The Neumann gap of a polyomino of 24 squares

· · · · A · · ·
· · · · B C · ·
· D · · E · · F
· G H I J K L M
N O P Q R S T ·
U · · V · W · ·
· · · X · · · ·

With ∂ψ/∂n = 0 on the boundary of these 24 unit squares, the continuum −∇² has λ₁ = 0. Bound λ₂. How good are the upper bounds from its area and moments?

Bounds are rounded outwards (lower ones down, upper ones up). Widths and ratios come from the printed bounds.

Let m be the mean of ψ on a square. Over adjacent pairs, Σ(m − m′)² ≤ ∫|∇ψ|², and the variance within the squares is at most ∫|∇ψ|²/π². Adding the variances between and within them gives 1/λ₂ ≤ 1/a + 1/π², where a is the gap of the squares' graph Laplacian.

Dropping GO, HP, IQ, KS and LT leaves a tree. Join every pair of squares by its path. By Cauchy–Schwarz, 24/a is at most the largest total length of the paths through one link.

link | smaller side | sizes | each side's summed distances to it | total length
JR | NOPQRSTUVWX | 11, 13 | 25, 29 | 11×13 + 13×25 + 11×29 = 787
QR | NOPQUVX | 7, 17 | 13, 47 | 7×17 + 17×13 + 7×47 = 669
PQ | NOPU | 4, 20 | 6, 67 | 4×20 + 20×6 + 4×67 = 468
IJ | DGHI | 4, 20 | 6, 55 | 4×20 + 20×6 + 4×55 = 420
JK | FKLM | 4, 20 | 6, 55 | 4×20 + 20×6 + 4×55 = 420
EJ | ABCE | 4, 20 | 5, 56 | 4×20 + 20×5 + 4×56 = 404
OP | NOU | 3, 21 | 3, 87 | 3×21 + 21×3 + 3×87 = 387
HI | DGH | 3, 21 | 3, 75 | 3×21 + 21×3 + 3×75 = 351
KL | FLM | 3, 21 | 3, 75 | 3×21 + 21×3 + 3×75 = 351
BE | ABC | 3, 21 | 2, 76 | 3×21 + 21×2 + 3×76 = 333
RS | STW | 3, 21 | 2, 62 | 3×21 + 21×2 + 3×62 = 291
NO | NU | 2, 22 | 1, 108 | 2×22 + 22×1 + 2×108 = 282
GH | DG | 2, 22 | 1, 96 | 2×22 + 22×1 + 2×96 = 258
LM | FM | 2, 22 | 1, 96 | 2×22 + 22×1 + 2×96 = 258
QV | VX | 2, 22 | 1, 74 | 2×22 + 22×1 + 2×74 = 214
NU | U | 1, 23 | 0, 130 | 23 + 130 = 153
DG | D | 1, 23 | 0, 118 | 23 + 118 = 141
FM | F | 1, 23 | 0, 118 | 23 + 118 = 141
AB | A | 1, 23 | 0, 98 | 23 + 98 = 121
BC | C | 1, 23 | 0, 98 | 23 + 98 = 121
VX | X | 1, 23 | 0, 96 | 23 + 96 = 119
ST | T | 1, 23 | 0, 84 | 23 + 84 = 107
SW | W | 1, 23 | 0, 84 | 23 + 84 = 107

So a ≥ 24/787 and λ₂ ≥ 0.0304. The full Laplacian has the diagonal (1, 3, 1, 1, 2, 1, 3, 3, 3, 4, 3, 3, 2, 2, 3, 3, 4, 3, 4, 2, 1, 2, 1, 1). With 0.107 taken off it, the pivots are 0.893, 1.77, 0.329, 0.893, 0.362, 0.893, 1.77, 2.33, 2.46, 0.728, 1.52, 2.23, 0.326, 1.89, 1.61, 1.16, 0.616, −23.7, 4.59, 1.07, 0.063, 1.52, 0.300, 0.059. Only R's is negative, so a > 0.107 and λ₂ ≥ 0.105. From above, try a bilinear ψ with these corner values:

  ·   ·   ·   · −16 −16   ·   ·   ·
  ·   ·   ·   · −15 −15 −14   ·   ·
  ·  18  18   · −11 −12 −15 −17 −17
  ·  18  16   8  −3  −8 −11 −15 −16
 22  19  15   8   0  −6 −11 −14 −16
 23  21  15   7   3  −7 −10 −12   ·
 24  24   ·   6   7  −9  −9   ·   ·
  ·   ·   ·   7   7   ·   ·   ·   ·

Summed from A to X, ∫|∇ψ|² = (6 + 76 + 28 + 16 + 286 + 16 + 58 + 340 + 564 + 220 + 106 + 76 + 16 + 52 + 160 + 340 + 238 + 406 + 100 + 52 + 34 + 52 + 24 + 4)/6 = 545, ∫ψ² = (8652 + 6358 + 7066 + 11032 + 2740 + 9514 + 10432 + 5140 + 660 + 760 + 2968 + 5890 + 8380 + 16282 + 11104 + 4726 + 844 + 424 + 2650 + 4996 + 19060 + 1210 + 2766 + 1642)/36 = 4036 and ∫ψ = −3/4. Without its mean, ψ gives λ₂ ≤ 0.136. On triangles of diameter h, Crouzeix–Raviart elements with Liu's correction, and conforming linear ones, give these lower and upper bounds:

h | edges | lower | upper | width/upper | time
1 | 164 | 0.113 | 0.136 | 17% | 10 ms
1/2 | 616 | 0.1198 | 0.1287 | 6.9% | 30 ms
1/4 | 2384 | 0.1224 | 0.1260 | 2.9% | 60 ms
1/8 | 9376 | 0.1234 | 0.1249 | 1.2% | 0.4 s (also bounding λ₃ to λ₆)

From the picture's lower left corner, the centroid is (97/24, 13/4), the variances of x and y are 2351/576 and 97/48, and their covariance is 23/32. So 3x + y, less its mean, gives λ₂ ≤ 0.233, which is 1.9 times the table's 0.1249. The disc of equal area (Szegő–Weinberger) gives 1.8412²π/24 ≤ 0.444, or 3.6 times.